Raising a lower bound a few operators at a time: 2 electrons in 3 orbitals of acetylene beside the methyl cation, 1.90 Å apart

Acetylene beside the methyl cation, stacked in parallel 1.90 Å apart (atoms 1 to 4 are the first one's). Bond lengths in Å: C1–C2 1.19. We keep 2 electrons in 3 localized RHF/cc-pVDZ orbitals, and freeze the other 20. Filled in the mean field: 1 = p(C1) + p(C2) − p(C5). Empty: 2 = p(C1) + p(C2) + p(C5), 3 = π*(C1–C2).

Let a_p and b_p remove an up and a down electron from orbital p, and E_pq = a_p†a_q + b_p†b_q. Then H = Σ h_pq E_pq + ½ Σ (pq|rs) (E_pq E_rs − δ_qr E_ps) is defined by these rounded integrals, with h_pq = h_qp and (pq|rs) = (qp|rs) = (rs|pq). Any others are set to zero. That can drop small repulsion integrals. With that and the rounding, this H is only a model of the active space. Energies are in millihartree.
h11 = −1324, h22 = −795, h33 = −747, h12 = −28
(11|11) = 504, (11|22) = 427, (11|33) = 457, (22|22) = 528, (22|33) = 346, (33|33) = 517
(12|12) = 103, (13|13) = 100, (23|23) = 43
(11|12) = 28, (22|12) = −89, (33|12) = 92
(13|23) = 63

E₀ is the lowest energy of this finite-basis H for 2 electrons with total spin 0. ⟨H⟩ is linear in the moments γ_pq = ⟨E_pq⟩ and Γ(pq|rs) = ⟨E_pq E_rs⟩ − δ_qr γ_ps, the spin-free one- and two-electron reduced density matrices (RDMs). As H is real, we can take the state to be real, with γ_pq = γ_qp and Γ(pq|rs) = Γ(rs|pq) = Γ(qp|sr). Minimizing ⟨H⟩ over all values of the moments that meet a chosen set of necessary conditions is a semidefinite program, and gives a lower bound (the variational 2-RDM method, or bootstrap).

Our operators are the excitations E_pq, the triplet excitations M_pq = √6 b_p†a_q, the singlet pairs S_pq = b_q a_p + b_p a_q, the triplet pairs T_pq = √6 a_q a_p, the hole pairs S† and T†, and c_p = √2 a_p and c†. The square roots only clear fractions. Averaging a state over all directions of its spin leaves γ and Γ unchanged, so we always do so, for trial states too. Then γ and Γ determine the averages of our operators' products. Normal ordering gives
⟨E_pq†E_rs⟩ = δ_pr γ_qs + Γ(qp|rs)
⟨M_pq†M_rs⟩ = 3δ_pr γ_qs − Γ(qp|rs) − 2Γ(qs|rp)
⟨S_pq†S_rs⟩ = Γ(pr|qs) + Γ(ps|qr)
For holes, add 2δ_pq w_rs + 2δ_rs w_pq − δ_ps w_rq − δ_rq w_ps to each Γ(pq|rs), where w = δ − γ.

The N-representability conditions that we impose are:
- Sum rules, two for the number of electrons and one for the total spin: R = Σ γ_pp − 2, R_pq = Σ_r Γ(pq|rr) − γ_pq and V_pq = Σ_r Γ(pr|rq) − γ_pq are zero.
- Box bounds: 0 ≤ γ_pp ≤ 2, 0 ≤ Γ(pp|qq) ≤ 4, and any other γ is within ±1 and Γ within ±2.
- ⟨A†A⟩ ≥ 0 for each single operator A above.
- The square O†O has ⟨O†O⟩ ≥ 0 for every real combination O of the operators in a chosen basis, so that their moment matrix ⟨A†B⟩ is positive semidefinite. It has a block for each type of operator, and the constant 1 counts as type E. Complete blocks give the P (S, T), Q (S†, T†) and G (E, M) conditions. With only two electrons, P alone would already be exact.

This H is small enough to diagonalize, so we do that first. To make a trial state, we take the main kets of the exact lowest state, and optimize and round their amplitudes. This trial state, which we don't normalize, gives an upper bound. In its kets, pq creates the singlet pair a_p†b_q† + a_q†b_p†, and pp creates a_p†b_p†.
ψ = 100|11⟩ − 9|22⟩ − 8|33⟩ − |12⟩
Its energy is U ≈ −2161.539, and its correlation energy, counted from its first ket, is 17.5. The orbitals hold 1.97, 0.02 and 0.01 electrons. By the gap we mean U minus the lower bound, and by a gain or loss a rise or fall of the lower bound. We also solve with complete blocks beforehand, and use that bound and E₀ to judge our progress and decide when to stop.

We start with an empty basis. The bound is then −3864.

At each step we look for single operators or small groups that would rule out the current minimizer, and shortlist them, mainly by cheap estimates that use ψ. We try each candidate by solving again, and keep the one that raises the bound most per operator. Those that we show or work through are picked afterwards: the winner, and a sample that favours large gains and violations. Choices are made before rounding, and ties or very near ties are broken arbitrarily. Gains, losses and computed bounds follow from the rounded gaps, so a very small gain or loss shows as zero. Moments, matrix entries, weights and other diagnostics are each rounded from unrounded values, so they can disagree in the last digits, or show as zero when small. Numbers are computed in floating point unless they are called proved. Proved bounds are rounded outwards, and the windows between them come from the printed numbers, as do percentages. By the minimizer we mean the optimal moments, taken near their analytic centre if they aren't unique.

The dual solution is a certificate: it writes ⟨H⟩ as the bound plus nonnegative terms, such as weighted squares. A term's slack is its value in ψ, so the slacks add up to the gap and show where the bound, or ψ, falls short. In a tight certificate, an operator's square can therefore have a large weight only if the operator nearly annihilates ψ. A certificate's split into squares isn't unique, so squares that we quote in different places can come from different splits. In tables, O combines the new operators, and perhaps some already in the basis, so that its square has a negative average at the minimizer.

Step 1. The gap is 1702. We try 22 candidates, and show 8.
Terms with most slack, taking at most one from each block: 234(2 − Γ(12|22)) has 468; 127(2 + Γ(12|33)) has 254; 127(2 + Γ(13|32)) has 254.
The off-diagonal moments that lower the minimizer's energy most, relative to ψ, are Γ(12|33) = −2 (0.00 in ψ; coefficient 184 in ⟨H⟩, counting every term with this moment), Γ(12|22) = 2 (0.00 in ψ; coefficient −178 in ⟨H⟩) and Γ(13|23) = −2 (0.00 in ψ; coefficient 126 in ⟨H⟩).
add | O | ⟨O†O⟩ | in ψ | gain
E12, E22 | E12 − E22 | −4.0 | 0.04 | 468
E13, E23 | E13 + E23 | −4.0 | 0.03 | 508
E13, E23, E32 | E13 + E23 + E32 | −12 | 0.1 | 846
M12, M22, M33 | M12 + 0.7 M22 − 0.7 M33 | −17 | <0.1 | 976
M12, M33 | M12 − M33 | −12 | <0.1 | 508
M13, M32 | M13 − M32 | −12 | 0.1 | 252
S12, S22 | S12 − S22 | −8.0 | 0.03 | 468
S13, S23 | S13 + S23 | −8.0 | 0 | 508
We keep M12, M22 and M33. Since M12 takes an electron from the nearly empty orbital 2, it nearly annihilates ψ, and its square averages to only 0.048 there. The new certificate has M12 in the square of M12 − 0.57 M33 + 0.52 M22, with weight 74, and its cross terms with M12 supply 85 of the coefficient 184 of Γ(12|33) in ⟨H⟩.

Step 2. The gap is 726. We try 22 candidates, and show 10.
Terms with most slack: 126(2 + Γ(13|23)) has 252; 103(2 + Γ(12|12)) has 188.
(a) The minimizer has Γ(12|12) = −2 (−0.18 in ψ; coefficient 103 in ⟨H⟩), γ11 = 2, γ22 = 0, Γ(11|22) = 0 and Γ(12|21) = 0. For O = M12 − 0.6 M21,
⟨O†O⟩ = [3γ22 − 2Γ(11|22) − Γ(12|21)] + 0.36[3γ11 − 2Γ(11|22) − Γ(12|21)] + 3.6Γ(12|12) = 0.00 + 2.16 − 7.20 = −5.04, against 1.5 in ψ.
Adding M21 would constrain Γ(12|12), whose box-bound term has slack 188. It gains 195.
(b) The minimizer has Γ(23|23) = −2 (0.01 in ψ; coefficient 43 in ⟨H⟩), Γ(13|13) = −2 (−0.16 in ψ; coefficient 100 in ⟨H⟩), Γ(11|11) = 2, Γ(22|22) = 0 and Γ(33|33) = 0. For O = S22 + S33 + 0.7 S11,
⟨O†O⟩ = 2Γ(22|22) + 2Γ(33|33) + 0.98Γ(11|11) + 4Γ(23|23) + 2.8Γ(12|12) + 2.8Γ(13|13) = 0.00 + 0.00 + 1.96 − 8.00 − 5.60 − 5.60 = −17.24, against 1.1 in ψ.
Adding S11, S22 and S33 would constrain Γ(12|12), Γ(13|13) and Γ(23|23), whose box-bound terms have slack 188 + 184 + 87 = 459. They gain 473.
Gains from other candidates: E12 and E21 → 185; E13, E23 and E32 → 338; E13 and E32 → 252; E23 and E31 → 222; M23 and M32 → 86; S12 and S33 → 252; S22 and S33 → 86; S11†, S22† and S33† → 406.
We keep M21. To see why M12 and M21 go together, note that M12|22⟩ = −M21|11⟩. These kets have amplitudes −9 and 100 in ψ, so they cancel in M12 − 0.09 M21. Its square averages to 0 in ψ, against 0.048 for M12 alone. The new certificate has M21 in the square of M12 − 0.41 M33 − 0.1 M21, with weight 174, and its cross terms with M21 supply all of the coefficient 103 of Γ(12|12) in ⟨H⟩.

Step 3. The gap is 531. We try 22 candidates, and show 9.
Terms with most slack: 126(2 + Γ(13|23)) has 252; 100(2 + Γ(13|13)) has 184; 43(2 + Γ(23|23)) has 87.
(a) The minimizer has Γ(13|23) = −2 (0.00 in ψ; coefficient 126 in ⟨H⟩), Γ(11|22) = 0.00, Γ(12|21) = 0.00 and Γ(33|33) = 0. For O = S12 + S33,
⟨O†O⟩ = [Γ(11|22) + Γ(12|21)] + 2Γ(33|33) + 4Γ(13|23) = 0.00 + 0.00 − 8.00 = −8.00, against 0.03 in ψ.
Adding S12 and S33 would constrain Γ(13|23), whose box-bound term has slack 252. They gain 252.
(b) The minimizer has Γ(13|13) = −2 (−0.16 in ψ; coefficient 100 in ⟨H⟩), γ11 = 1.98, γ12 = −0.04, γ22 = 0.02, γ33 = 0, Γ(13|31) = 0, Γ(13|32) = 0 and Γ(23|32) = 0. For O = E13 + 0.8 E32 + 0.5 E31,
⟨O†O⟩ = [γ33 + Γ(13|31)] + 0.64[γ22 + Γ(23|32)] + 0.25[γ11 + Γ(13|31)] + 1.6Γ(13|23) + Γ(13|13) + 0.8[γ12 + Γ(13|32)] = 0.00 + 0.01 + 0.50 − 3.20 − 2.00 − 0.03 = −4.72, against 0.35 in ψ.
Adding E13, E31 and E32 would constrain Γ(13|23) and Γ(13|13), whose box-bound terms have slack 252 + 184 = 436. They gain 436.
Gains from other candidates: M13 and M32 → 252; M23 and M31 → 239; M23 and M32 → 86; S12, S22 and S33 → 338; S22 and S33 → 86; S11†, S12† and S33† → 416; S12† and S33† → 233.
We keep E13, E31 and E32. Note that E13|33⟩ = E31|11⟩. These kets have amplitudes −8 and 100 in ψ, so they cancel in E13 + 0.08 E31. Its square averages to less than 0.00001 in ψ, against 0.013 for E13 alone. The new certificate has E31 in the square of E13 + 0.21 E32 + 0.17 E31, with weight 302, and its cross terms with E31 supply all of the coefficient 100 of Γ(13|13) in ⟨H⟩.

Step 4. The gap is 95.0. We try 13 candidates, and show 5.
Slack in each block or other part of the certificate, leaving out any that rounds to zero: box bounds 89, single operators 2, E 4.
Terms with most slack: 43(2 + Γ(23|23)) has 87.
Off the diagonal, the energy is lowered most by Γ(23|23) = −2 (0.01 in ψ; coefficient 43 in ⟨H⟩), Γ(13|13) = −0.31 (−0.16 in ψ; coefficient 100 in ⟨H⟩), Γ(11|12) = −0.08 (−0.02 in ψ; coefficient 56 in ⟨H⟩) and Γ(12|12) = −0.208 (−0.177 in ψ; coefficient 103 in ⟨H⟩).
The minimizer has Γ(23|23) = −2 (0.01 in ψ; coefficient 43 in ⟨H⟩), Γ(22|22) = 0.02 and Γ(33|33) = 0. For O = S22 + S33,
⟨O†O⟩ = 2Γ(22|22) + 2Γ(33|33) + 4Γ(23|23) = 0.04 + 0.00 − 8.00 = −7.96, against 0.11 in ψ.
Adding S22 and S33 would constrain Γ(23|23), whose box-bound term has slack 87. They gain 86.0.
Other candidates:
add | O | ⟨O†O⟩ | in ψ | gain
E23 | E23 + E32 | −3.9 | 0.06 | 85.6
M13, M31 | M13 − 0.2 M31 | −0.13 | 0.085 | 1.3
M23, M32 | M23 − M32 | −12 | 0.2 | 85.0
S11†, S22†, S33† | S11† + 0.8 S22† + 0.8 S33† | −1.7 | 4.1 | 26.5
We keep E23. Since E23 takes an electron from the nearly empty π*(C1–C2), it nearly annihilates ψ, and its square averages to only 0.013 there. The new certificate has E23 in the square of E13 + 0.35 E23 + 0.33 E32 + 0.17 E31, with weight 188, and its cross terms with E23 supply all of the coefficient 43 of Γ(23|23) in ⟨H⟩.

If a square averages to −v at the minimizer, forcing it up to zero should raise the bound by about kv²/2, where k is its stiffness. A new operator often gains more than that, since it allows other squares too. One extra solve gives the stiffness of every square: 1/k = gᵀ(∇²Φ)⁻¹g, where g is the gradient of that average with respect to the independent moments, and Φ = −μ Σ log det is the interior-point solver's barrier, summed over the blocks and scalar inequalities, at the central path's point with μ = gap/200. These estimates can be a poor guide, so we leave them out at steps where box bounds account for much of the gap, and out of a step's table, or its set of worked examples, if that has an estimate far above the gap.

Step 5. The gap is 9.39. We try 14 candidates, and show 10.
Terms with most slack: the square of E13 + 0.26 E23 + 0.21 E32 + 0.17 E31 with weight 288 has 5.2; the square of S33 with weight 71 has 1.8; 131Γ(33|33) has 1.6.
The minimizer has Γ(13|13) = −0.314 (−0.16 in ψ; coefficient 100 in ⟨H⟩), Γ(11|11) = 1.925 (1.97 in ψ), γ11 = 1.947, γ33 = 0.03 and Γ(33|33) = 0. For O = S11† + 0.2 S33†,
⟨O†O⟩ = [4 − 4γ11 + 2Γ(11|11)] + 0.04[4 − 4γ33 + 2Γ(33|33)] + 0.8Γ(13|13) = 0.062 + 0.155 − 0.251 = −0.034, against 0.090 in ψ.
Adding S11† and S33† would give the enlarged matrix the lowest eigenvalue −0.037, whose eigenvector's square has stiffness 360, which suggests a gain of 0.25. They gain 0.21.
Other candidates:
add | lowest eigenvector of the enlarged matrix | eigenvalue −v | eigenvector's square in ψ | k | kv²/2 | gain
1, E12, E21 | E12 + 0.1 E21 + 0.1 | −0.010 | 0.0079 | 13000 | 0.65 | 0.34
E11, E12, E21 | E12 + 0.1 E21 + 0.05 E11 | −0.010 | 0.0081 | 12000 | 0.60 | 0.33
M13, M31 | M13 − 0.2 M31 | −0.13 | 0.037 | 220 | 1.9 | 2.29
M23, M32 | 0.7 M32 − 0.7 M23 | −0.040 | 0.086 | 120 | 0.10 | 0.18
S11, S22 | S22 + 0.1 S11 | −0.014 | 0.0016 | 1400 | 0.14 | 0.35
S11, S22, S33 | 0.8 S33 + 0.6 S22 + 0.2 S11 | −0.19 | 0.019 | 210 | 3.8 | 9.37
S11, S33 | S33 + 0.2 S11 | −0.10 | 0.024 | 850 | 4.3 | 7.98
S12, S33 | 0.7 S12 − 0.7 S33 | −0.036 | 0.010 | 1600 | 1.0 | 0.59
S11†, S22†, S33† | S11† + 0.2 S33† + 0.1 S22† | −0.083 | 0.028 | 490 | 1.7 | 1.82
We keep S11 and S33. Note that S33|33⟩ = S11|11⟩. These kets have amplitudes −8 and 100 in ψ, so they cancel in S33 + 0.08 S11. Its square averages to 0 in ψ, against 0.025 for S33 alone. The new certificate has S11 in the square of S33 + 0.09 S11, with weight 199, and its cross terms with S11 supply 69 of the coefficient 100 of Γ(13|13) in ⟨H⟩.

Step 6. The gap is 1.407. We try 2 candidates, and show 1.
Terms with most slack: the square of E13 + 0.38 E23 + 0.34 E32 + 0.09 E31 with weight 171 has 1.27.
The minimizer has Γ(23|23) = −0.017 (0.014 in ψ; coefficient 43 in ⟨H⟩), Γ(11|11) = 1.96, Γ(12|12) = −0.20, Γ(13|13) = −0.17, Γ(22|22) = 0.020 and Γ(33|33) = 0.015. For O = S22 + S33 + 0.2 S11,
⟨O†O⟩ = 2Γ(22|22) + 2Γ(33|33) + 0.08Γ(11|11) + 4Γ(23|23) + 0.8Γ(12|12) + 0.8Γ(13|13) = 0.040 + 0.030 + 0.157 − 0.068 − 0.160 − 0.136 = −0.137, against 0.004 in ψ.
Adding S22 would give eigenvalue −0.067 and stiffness 990, so we expect 2.2, except that a gain can't exceed the gap. It gains 1.386.
We keep S22. Note that S22|22⟩ = S11|11⟩. These kets have amplitudes −9 and 100 in ψ, so they cancel in S22 + 0.09 S11. Its square averages to 0 in ψ, against 0.032 for S22 alone. The new certificate has S22 in the square of S22 + 0.42 S33 + 0.13 S11, with weight 76, and its cross terms with S22 supply 39 of the coefficient 103 of Γ(12|12) in ⟨H⟩.

With 11 operators added, the bound is −2161.560 and the gap is 0.021. We stop here, because little is left to gain in this way.

To judge what completing one block would gain, we can add up kv²/2 over the negative eigenvectors that it would have at the last minimizer:
block | lowest eigenvalue | Σ kv²/2 | gain
E | 0 | 0 | 0.000
M | −0.0039 | 0.014 | 0.013
S | −0.0040 | 0.026 | 0.013
S† | 0.0024 | 0 | 0.000
T | 0 | 0 | 0.000
T† | 0.039 | 0 | 0.000
Completing every block, which gives all of P, Q and G, would leave a gap of 0.008. Adding the T1 and T2 conditions as well, ⟨O†O + OO†⟩ ≥ 0 for every cubic O, would leave 0.008.

Call an orbital full if it holds over 1.5 electrons in ψ, empty if under 0.5, and otherwise half-full. This is what the bound loses when a whole class of operators is taken out of the basis, leaving aside the constant and any linear operators:
block | takes electrons from | puts them into | operators | loss
E | empty | full | 1 | 36.1
E | empty | empty | 2 | 252.3
E | full | empty | 1 | 1.081
M | empty | full | 1 | 243.2
M | full | empty | 1 | 2.876
M | empty | empty | 2 | 470
S | full, full | – | 1 | 8.69
S | empty, empty | – | 2 | 9.37

For a proof in whole numbers, we take the conditions that we chose, and leave out operators or split blocks wherever that loses little. We then search for whole numbers near their sum-of-squares certificate for 20⟨H⟩, by lattice reduction and simulated annealing. Each Gram matrix Z below is given by its lower triangle. It is positive semidefinite, since in Gaussian elimination every pivot is positive, and so Σ Z_AB ⟨A†B⟩ ≥ 0.

E13: 2174
E23: −1381 894
E32: 1374 −886 887
E31: 180 −114 114 15
Pivots: 2174, 17, 8.2, 0.06

M22: 3469
M33: 1682 2543
M12: 818 −1418 2129
M21: −38 149 −188 17
Pivots: 3469, 1727, 30, 0.02

S33: 4389
S22: 658 1861
S11: 410 233 55
Pivots: 4389, 1762, 0.004

Sum rules: −21616 R + 5825 R11 + 1142 R12 + 6864 R22 + 3315 R33 − 895 V11 − 22 V12 + 5101 V22 + 706 V33
Subtract the averages of all these from 20⟨H⟩. For example, these coefficients of 20⟨H⟩ split as follows:
γ12: −1120 = 228 (E) − 228 (M) − 1120 (sum rules)
Γ(11|12): 1120 = 1120 (sum rules)
Γ(12|12): 2060 = 1128 (M) + 932 (S)
Γ(12|21): 2060 = −2146 (M) + 4206 (sum rules)
Γ(12|22): −3560 = −4680 (M) + 1120 (sum rules)
Γ(12|33): 3680 = 2538 (M) + 1142 (sum rules)
Γ(13|13): 2000 = 360 (E) + 1640 (S)
Γ(13|23): 2520 = 2520 (E)
Γ(23|23): 860 = −1772 (E) + 2632 (S)
The remainder is −43232 + 143Γ(11|22) + 105Γ(22|33), which by the box bounds is at least −43232.
So E₀ ≥ −43232/20. The computed bound was −2161.560, so this shorter proof gives up 0.040.

With the trial state, we have proved −2161.600 ≤ E₀ ≤ −2161.538, a window of 0.062, or 0.35% of ψ's correlation energy. Our earlier diagonalization gave E₀ ≈ −2161.546, so the lower bound is off by 0.054 and the upper by 0.008.